Two qubits, and two modes with transverse and longitudinal coupling

With Pauli matrices X, Y, Z and untruncated oscillators a and b, in units of a's quantum,
H = 0.5(Z₁ + Z₂) + a†a + 2b†b + (0.6X₁ + 0.3X₂)(a + a†) + 0.6Z₂(b + b†).
Bound the ground energy E from below, by sums of squares and by constraints on the ground state's moments.

Bounds are rounded outwards (lower ones down, upper ones up). Gaps and percentages come from the printed numbers, unless stated otherwise.

H is real and commutes with Z₁Z₂(−1)^(a†a). A Ritz state with up to 10 quanta gives E ≤ −1.46589154, which is S ≈ 0.466 below the uncoupled level at −1.000. Dropping the squares A†A with A = 0.6X₁ + 0.3X₂ + a and 2A†A with A = 0.3Z₂ + b leaves −0.63 + 0.5(Z₁ + Z₂) − 0.36X₁X₂, so E ≥ −1.6929, a gap of 0.49 S.

Any other squares A†A may be dropped too, if what remains acts on the qubits alone. Letting A combine a, a†, b, b† and qubit operators of the same symmetry gives −1.5021, closing 84% of that gap. Further terms in A, the best pair first, with the runners-up in brackets:
X₁X₂a and X₁X₂a†: −1.4842, 92% closed (in their place, the pair with Z₁a would reach about −1.4853 and that with Z₁Z₂a −1.4880).
iY₂b and iY₂b†: −1.4747, 96% closed (in their place, the pair with X₁Z₂b would reach about −1.4747 and that with X₁b −1.4751).
Z₁Z₂a and Z₁Z₂a†: −1.4706, 98% closed (in their place, the pair with X₂b would reach about −1.4713 and that with Y₁Y₂a −1.4719).
X₂b and X₂b†: −1.4686, 99% closed (in their place, the pair with Z₁X₂b would reach about −1.4694 and that with iZ₁Y₂b −1.4695).
Y₁Y₂a and Y₁Y₂a†: −1.46685, 99.6% closed (in their place, the pair with iY₁X₂a would reach about −1.46803 and that with iY₁Z₂b −1.46826).

Pruned and rounded, such a certificate is H = R + Σ Qᵢⱼvᵢ†vⱼ, with Q positive semidefinite and given by its lower triangle:
v = (X₁, X₂, X₁Z₂, iY₁Z₂, Z₁X₂, a, a†, iY₂b, X₁X₂a, X₁X₂a†, Z₁Z₂a),
Q = [0.367; 0.076, 0.54; 0.247, 0.073, 0.256; −0.001, −0.069, −0.044, 0.036; 0.034, 0.205, 0.071, −0.06, 0.14; 0.267, 0.168, 0.092, 0.001, 0.077, 0.444; −0.083, −0.106, −0.092, 0.035, −0.077, −0.079, 0.058; 0, −0.6, 0, 0, 0, 0, 0, 2; 0.147, 0.284, 0.109, −0.027, 0.127, 0.073, −0.071, 0, 0.39; 0.091, 0.127, 0.123, −0.051, 0.1, 0.071, −0.073, 0, 0.079, 0.1; 0.034, −0.024, 0.027, 0.005, −0.014, 0, 0, 0, 0, 0, 0.008].
Expanding reproduces H's terms with oscillators, for example:
X₁a: 0.267 − 0.083 + 0.284 + 0.127 + 0.005 = 0.6
X₂a: 0.147 + 0.091 + 0.168 − 0.106 = 0.3
Z₂b: 0.6
a†a: 0.444 + 0.058 + 0.39 + 0.1 + 0.008 = 1
b†b: 2
iY₁a: −0.027 + 0.127 − 0.1 = 0
iY₂a: 0.109 − 0.123 + 0.014 = 0
X₁Z₂a: 0.092 − 0.092 = 0
iY₁Z₂a: −0.034 − 0.001 + 0.035 = 0
Z₁X₂a: 0.077 − 0.077 = 0
What remains is R = −1.497 + 0.002Z₁ + 0.006Z₂ − 0.006X₁X₂ − 0.004Y₁Y₂ − 0.002Z₁Z₂, whose lowest eigenvalue gives E ≥ −1.508. This short version closes 81% of the first gap.

Allowing every A that is linear in the oscillators is the same as minimizing ⟨H⟩ over moments of degree 2 with all ⟨A†A⟩ ≥ 0, and gives −1.46646. An eigenstate also has ⟨[H, O]⟩ = 0, which that optimum violates. Of the most violated cases, these four gain most, with shares from unrounded bounds:
[H, Z₂b] = −0.6 − 2Z₂b − 0.6i(Y₂ab + Y₂a†b) has the mean 0.0042. Imposed alone, it closes 1.3% of what is left.
[H, X₁Z₂a] = −0.6Z₂ − 0.3iX₁Y₂ − X₁Z₂a + iY₁Z₂a − 0.6i(X₁Y₂a² + X₁Y₂a†a) has the mean −0.0030. Imposed alone, it closes under 1% of what is left.
[H, X₁a] = −0.6 − 0.3X₁X₂ − X₁a + iY₁a has the mean 0.0024. Imposed alone, it closes under 1% of what is left.
[H, Z₁X₂a] = −0.3Z₁ − 0.6iY₁X₂ − Z₁X₂a + iZ₁Y₂a − 1.2i(Y₁X₂a² + Y₁X₂a†a − Z₁Y₂ab − Z₁Y₂b†a) has the mean −0.0030. Imposed alone, it closes under 1% of what is left.
A ground state has ⟨O†[H, O]⟩ ≥ 0 as well, since O cannot lower its energy. The cases that limit the fourth moments are
O = a²: ⟨1.2X₁a†²a + 0.6X₂a†²a + 2a†²a²⟩ ≤ 0.
O = ab: ⟨0.6(Z₂a†b†a + X₁a†b†b) + 0.3X₂a†b†b + 3a†b†ab⟩ ≤ 0.
O = b²: ⟨1.2Z₂b†²b + 4b†²b²⟩ ≤ 0.

In the table O runs over the products whose commutator fits the degree, and ⟨Oᵢ†[H, Oⱼ]⟩ is a positive matrix.
constraints | moments | lower bound | gap/S | time
degree 2: squares | 65 | −1.46646 | 0.0012 | 20 ms
and [H, O] | 65 | −1.46625 | 7.7e-4 | 20 ms
and O†[H, O] | 65 | −1.46625 | 7.7e-4 | 40 ms
degree 4: squares alone | 291 | −1.46646 | 0.0012 | 0.2 s
and O†[H, O] for O = a², ab, b² | 291 | −1.465906 | 3.1e-5 | 0.2 s
and [H, O] | 291 | −1.4658979 | 1.4e-5 | 0.3 s
and O†[H, O] | 291 | −1.46589155 | 2.1e-8 | 0.7 s
Squares of degree 4 alone gain nothing, as their quartic terms cannot cancel. The solver's residuals are bounded with the ground state's ‖aᵏψ‖ ≤ 0.9ᵏ and ‖bᵏψ‖ ≤ 0.3ᵏ, which follow from taking those powers for O. Maximizing ⟨H⟩ under the last row's constraints gives E ≤ −1.4658915 with no trial state.

With ⟨H⟩ held below the Ritz bound, the sixth row encloses these moments of the equal mixture of ground states:
moment | first row's optimum (uncertified) | proved
⟨Z₁⟩ | −0.736 | [−0.7369, −0.7368]
⟨Z₂⟩ | −0.890 | [−0.8914, −0.8912]
⟨X₁a⟩ | −0.472 | [−0.4696, −0.4695]
⟨X₂a⟩ | −0.314 | [−0.3128, −0.3126]
⟨Z₂b⟩ | −0.273 | [−0.2719, −0.2718]
⟨a²⟩ | 0.377 | [0.3755, 0.3756]
⟨a†a⟩ | 0.274 | [0.2711, 0.2712]
⟨b†b⟩ | 0.077 | [0.0771, 0.0772]